A ladder of bounds on the lowest ¹Σ⁺, ³Σ⁺ and ³Π levels of HeH₅⁵⁺ (line, R = 2 bohr)

Two electrons move in the continuum around fixed nuclei: H(1), H(2), He, H(3), H(4) and H(5) lie on a line in that order, with spacing R, where R = 2. In atomic units Ĥ = h₁ + h₂ + 1/r₁₂, with h = −∇²/2 − 1/r_H(1) − 1/r_H(2) − 2/r_He − 1/r_H(3) − 1/r_H(4) − 1/r_H(5). Energies omit the nuclear repulsion, 3·1/2 + 2·2/2 + 2·1/4 + 2·2/4 + 2·1/6 + 2/6 + 2·1/8 + 1/10 ≈ 6.017. The point group is C∞v, of whose rotations about the z axis only multiples of 45° are used to sort the states. In each of the sectors ¹Σ⁺ (totally symmetric), ³Σ⁺ and ³Π (transforming like x), the levels are E₀ ≤ E₁ ≤ …, with each multiplet counted once. Enclose E₀.

Bounds are rounded outwards (lower ones and ρ down, upper ones up). Percentage gaps come from the printed numbers.

The simplest bound unites the centres. With the hydrogen-like g_A = −∇²/2 − 7/r_A, h = (1/7)g_H(1) + (1/7)g_H(2) + (2/7)g_He + (1/7)g_H(3) + (1/7)g_H(4) + (1/7)g_H(5), so dropping the repulsion and filling each g's shells gives at least −49 for singlets (1s²) and −30.625 for triplets (1s 2s). The states of h below −1.06 are counted by the eigenvalues above 1 of its Birman–Schwinger kernel. Expanding that in 3036 Sturmians, with a bound on the rest, shows that eigenvalue number 25 is at most 0.993, so there are only 24: 10×σ + 5×π + 2×δ. Gaussian orbitals |i⟩ approximate those, and 5×σ + 2×π more allow for correlation. Bounds on their residuals prove h ≥ Σ eᵢ|i⟩⟨i| − 1.06(1 − P), where P projects on all 33. These are the main ones used below, with their radius about the centre of charge, their mean inverse distance from each kind of centre (which shows where they sit) and their e:

orbital | √⟨r²⟩ | ⟨1/r_H(1)⟩ | ⟨1/r_H(2)⟩ | ⟨1/r_He⟩ | ⟨1/r_H(3)⟩ | ⟨1/r_H(4)⟩ | ⟨1/r_H(5)⟩ | e
1σ | 1.22 | 0.25 | 0.51 | 1.98 | 0.51 | 0.25 | 0.17 | −3.679
2σ | 2.14 | 0.21 | 0.41 | 0.51 | 0.99 | 0.53 | 0.25 | −2.566
3σ | 3.11 | 0.45 | 0.98 | 0.54 | 0.38 | 0.33 | 0.18 | −2.373
4σ | 3.53 | 0.18 | 0.24 | 0.37 | 0.56 | 0.88 | 0.55 | −2.103
1π | 2.2 | 0.23 | 0.40 | 0.62 | 0.44 | 0.26 | 0.17 | −1.929
5σ | 4.4 | 0.90 | 0.52 | 0.41 | 0.24 | 0.19 | 0.18 | −1.764
2π | 3.1 | 0.22 | 0.34 | 0.37 | 0.43 | 0.35 | 0.23 | −1.581
3π | 4.0 | 0.28 | 0.34 | 0.34 | 0.31 | 0.31 | 0.23 | −1.370
4π | 4.3 | 0.20 | 0.26 | 0.33 | 0.28 | 0.29 | 0.26 | −1.179

¹Σ⁺ has 15·16/2 (σ⊗σ) + 7·8/2 (π⊗π) + 2·3/2 (δ⊗δ) = 151 configurations. ³Σ⁺ has 15·14/2 (σ⊗σ) + 7·6/2 (π⊗π) + 2·1/2 (δ⊗δ) = 127 configurations. ³Π has 15·7 (σ⊗π) + 7·2 (π⊗δ) = 119 configurations. Without repulsion a configuration has its bare energy, the sum of its e. A state with an electron outside P is only known to lie above −3.679 − 1.06 = −4.739, a ceiling on every bound from these orbitals. Bazley's projection restores part of the repulsion: by Cauchy–Schwarz, 1/r₁₂ is at least the operator that is (Q r₁₂ Q)⁻¹ on a set Q of configurations and 0 elsewhere, so that replacement lowers every level.

Alone in Q, a configuration is lifted by 1/⟨r₁₂⟩, which is less than its true ⟨1/r₁₂⟩, while the others stay at their bare energies. The lowest few are:

sector | configuration | bare | ⟨r₁₂⟩ | bare + 1/⟨r₁₂⟩ | ⟨1/r₁₂⟩
¹Σ⁺ | (1σ)² | −3.679 − 3.679 = −7.358 | 1.113 | −6.46 | 1.23
¹Σ⁺ | 1σ 2σ | −3.679 − 2.566 = −6.245 | 2.393 | −5.83 | 0.540
¹Σ⁺ | 1σ 3σ | −3.679 − 2.373 = −6.052 | 2.613 | −5.67 | 0.525
¹Σ⁺ | 1σ 4σ | −3.679 − 2.103 = −5.782 | 3.936 | −5.53 | 0.366
³Σ⁺ | 1σ 2σ | −3.679 − 2.566 = −6.245 | 2.571 | −5.86 | 0.456
³Σ⁺ | 1σ 3σ | −3.679 − 2.373 = −6.052 | 2.695 | −5.68 | 0.433
³Σ⁺ | 1σ 4σ | −3.679 − 2.103 = −5.782 | 3.977 | −5.53 | 0.315
³Σ⁺ | 1σ 5σ | −3.679 − 1.764 = −5.443 | 3.653 | −5.17 | 0.341
³Π | 1σ 1π | −3.679 − 1.929 = −5.608 | 2.198 | −5.15 | 0.539
³Π | 1σ 2π | −3.679 − 1.581 = −5.260 | 3.204 | −4.95 | 0.363
³Π | 1σ 3π | −3.679 − 1.370 = −5.049 | 3.814 | −4.79 | 0.321
³Π | 1σ 4π | −3.679 − 1.179 = −4.858 | 4.268 | −4.62 | 0.302

With Q made of all configurations of the lowest orbitals (120 s in all), each sector's first two levels are bounded as follows:

orbitals | size of Q in ¹Σ⁺ | E₀ ≥ | E₁ ≥ | size of Q in ³Σ⁺ | E₀ ≥ | E₁ ≥ | size of Q in ³Π | E₀ ≥ | E₁ ≥
1 | 1 | −6.460 | −6.245 | 0 | −6.245 | −6.052 | 0 | −5.608 | −5.260
2 | 3 | −6.457 | −6.052 | 1 | −6.052 | −5.857 | 0 | −5.608 | −5.260
3 | 6 | −6.444 | −5.823 | 3 | −5.856 | −5.782 | 0 | −5.608 | −5.260
4 | 10 | −6.438 | −5.819 | 6 | −5.851 | −5.669 | 0 | −5.608 | −5.260
7 | 16 | −6.428 | −5.818 | 10 | −5.849 | −5.660 | 5 | −5.260 | −5.151
11 | 31 | −6.418 | −5.815 | 22 | −5.847 | −5.658 | 14 | −5.148 | −5.049
18 | 47 | −6.414 | −5.813 | 34 | −5.846 | −5.657 | 36 | −5.139 | −4.938
24 | 73 | −6.408 | −5.811 | 56 | −5.844 | −5.653 | 60 | −5.137 | −4.935
28 | 102 | −6.392 | −5.808 | 82 | −5.843 | −5.652 | 84 | −5.136 | −4.932
33 | 151 | −6.361 | −5.805 | 127 | −5.841 | −5.649 | 119 | −5.126 | −4.929

For a normalized ψ of K symmetrized correlated Gaussians, λ = ⟨Ĥ⟩ is an upper bound and r = (Ĥ − λ)ψ is the residual. If λ < ρ ≤ E₁, then (Ĥ − E₀)(Ĥ − ρ) ≥ 0, which gives Temple's E₀ ≥ λ − ‖r‖²/(ρ − λ). Even with half its kinetic energy, h is certified to stay above −7.5. So with T the electrons' kinetic energy and any s > 0, Ĥ + c ≥ (T + s)/2 for c = 15 + s/2. Dividing the product by Ĥ + c discounts the residual's short wavelengths, and gives the weighted bound E₀ ≥ λ − μ(ρ + c)/(ρ − λ) for a certified μ ≥ 2⟨r|(T + s)⁻¹|r⟩. Both norms are rounded up far enough to cover the rounding of λ.

¹Σ⁺ has ρ = −5.805, s = 5 and c = 17.5:

K | λ | ‖r‖² | μ | Temple's bound | weighted bound | seconds
4 | −6.218 | 4.69 | 0.0846 | −17.6 | −8.614 | 0.1
8 | −6.254 | 2.68 | 0.0415 | −12.23 | −7.335 | 0.2
16 | −6.277 | 2.27 | 0.0122 | −11.09 | −6.580 | 0.5
32 | −6.2827 | 1.10 | 0.00294 | −8.59 | −6.3547 | 1.2
64 | −6.2840 | 0.526 | 0.000534 | −7.39 | −6.2971 | 3.8
128 | −6.28423 | 0.272 | 7.04×10⁻⁵ | −6.852 | −6.28595 | 13
256 | −6.284260 | 0.103 | 6.92×10⁻⁶ | −6.500 | −6.284429 | 50

In the last row ρ − λ = 0.479260, so the weighted bound subtracts 6.92×10⁻⁶·11.695/0.479260 ≤ 0.000169.

³Σ⁺ has ρ = −5.649, s = 5 and c = 17.5:

K | λ | ‖r‖² | μ | Temple's bound | weighted bound | seconds
4 | −5.712 | 3.68 | 0.104 | −64.2 | −25.276 | 0.1
8 | −5.783 | 3.11 | 0.0488 | −29.0 | −10.099 | 0.3
16 | −5.811 | 2.40 | 0.0234 | −20.7 | −7.523 | 0.5
32 | −5.824 | 1.37 | 0.00749 | −13.66 | −6.332 | 1.1
64 | −5.828 | 0.737 | 0.00167 | −9.95 | −5.939 | 3.7
128 | −5.8287 | 0.343 | 0.000266 | −7.74 | −5.8463 | 11
256 | −5.82890 | 0.135 | 2.69×10⁻⁵ | −6.580 | −5.83068 | 42

In the last row ρ − λ = 0.17990, so the weighted bound subtracts 2.69×10⁻⁵·11.851/0.17990 ≤ 0.00178.

³Π has ρ = −4.929, s = 5 and c = 17.5 (its Gaussians also reach ³Φ, which Bazley's bound puts above −4.739):

K | λ | ‖r‖² | μ | Temple's bound | weighted bound | seconds
4 | −5.052 | 3.05 | 0.0499 | −29.9 | −10.152 | 0.2
8 | −5.089 | 2.35 | 0.0248 | −19.8 | −7.038 | 0.4
16 | −5.106 | 1.41 | 0.00974 | −13.08 | −5.798 | 0.9
32 | −5.111 | 0.830 | 0.00292 | −9.68 | −5.313 | 2.3
64 | −5.1132 | 0.352 | 0.000580 | −7.03 | −5.1528 | 6.8
128 | −5.11354 | 0.187 | 0.000136 | −6.13 | −5.12281 | 19
256 | −5.11359 | 0.0917 | 2.61×10⁻⁵ | −5.611 | −5.11537 | 79

In the last row ρ − λ = 0.18459, so the weighted bound subtracts 2.61×10⁻⁵·12.571/0.18459 ≤ 0.00178.

Here are the lower bounds together. In brackets is each one's gap to the best upper bound, relative to the ionization energy (the ion's ground energy, from a separate trial function, less this level's upper bound: −3.675 + 6.284 = 2.609 for ¹Σ⁺, −3.675 + 5.828 = 2.153 for ³Σ⁺, −3.675 + 5.113 = 1.438 for ³Π).

method | ¹Σ⁺ | ³Σ⁺ | ³Π
united centres | −49 (1637%) | −30.625 (1152%) | −30.625 (1774%)
bare | −7.358 (41%) | −6.245 (19%) | −5.608 (34%)
Bazley, one configuration | −6.460 (6.7%) | −6.052 (10%) | −5.260 (10%)
Bazley, 33 orbitals | −6.361 (2.9%) | −5.841 (0.56%) | −5.126 (0.86%)
Temple | −6.500 (8.3%) | −6.580 (35%) | −5.611 (35%)
weighted | −6.284429 (0.0065%) | −5.83068 (0.083%) | −5.11537 (0.12%)
E₀ ∈ | [−6.284429, −6.284260] | [−5.83068, −5.82890] | [−5.11537, −5.11359]

³Σ⁺ − ¹Σ⁺ is in [0.453580, 0.455529], and the first row whose bound on ³Σ⁺ proves that order is "bare". ³Π − ¹Σ⁺ is in [1.168890, 1.170839], and the first row whose bound on ³Π proves that order is "bare". Adding at least 6.016 for the centres puts ¹Σ⁺ above −0.269, at least 2.578 above separated ground-state He + H⁺ + H⁺ + H⁺ + H⁺ + H⁺ (at most −(2 − 5/16)² ≤ −2.847, by a screened 1s² trial function). Adding at least 6.016 for the centres puts ³Σ⁺ above 0.185, at least 2.685 above separated ground-state He⁺ + H + H⁺ + H⁺ + H⁺ + H⁺ (−2 − 1/2 = −2.5). The lowest triplet is ³Σ⁺, as the same methods give ³Π ≥ −5.11537 and at least −4.739 in every other sector. The last trial functions have these means, which are not bounds (Σ runs over the electrons, and equivalent centres are averaged):

state | kinetic energy | r₁₂ | 1/r₁₂ | Σ1/r_H(1) | Σ1/r_H(2) | Σ1/r_He | Σ1/r_H(3) | Σ1/r_H(4) | Σ1/r_H(5)
¹Σ⁺ | 2.855 | 1.51 | 0.899 | 0.504 | 1.033 | 3.271 | 1.094 | 0.524 | 0.341
³Σ⁺ | 2.658 | 3.21 | 0.362 | 0.422 | 0.791 | 2.355 | 1.396 | 1.018 | 0.512
³Π | 2.461 | 2.70 | 0.438 | 0.468 | 0.853 | 2.423 | 0.948 | 0.540 | 0.356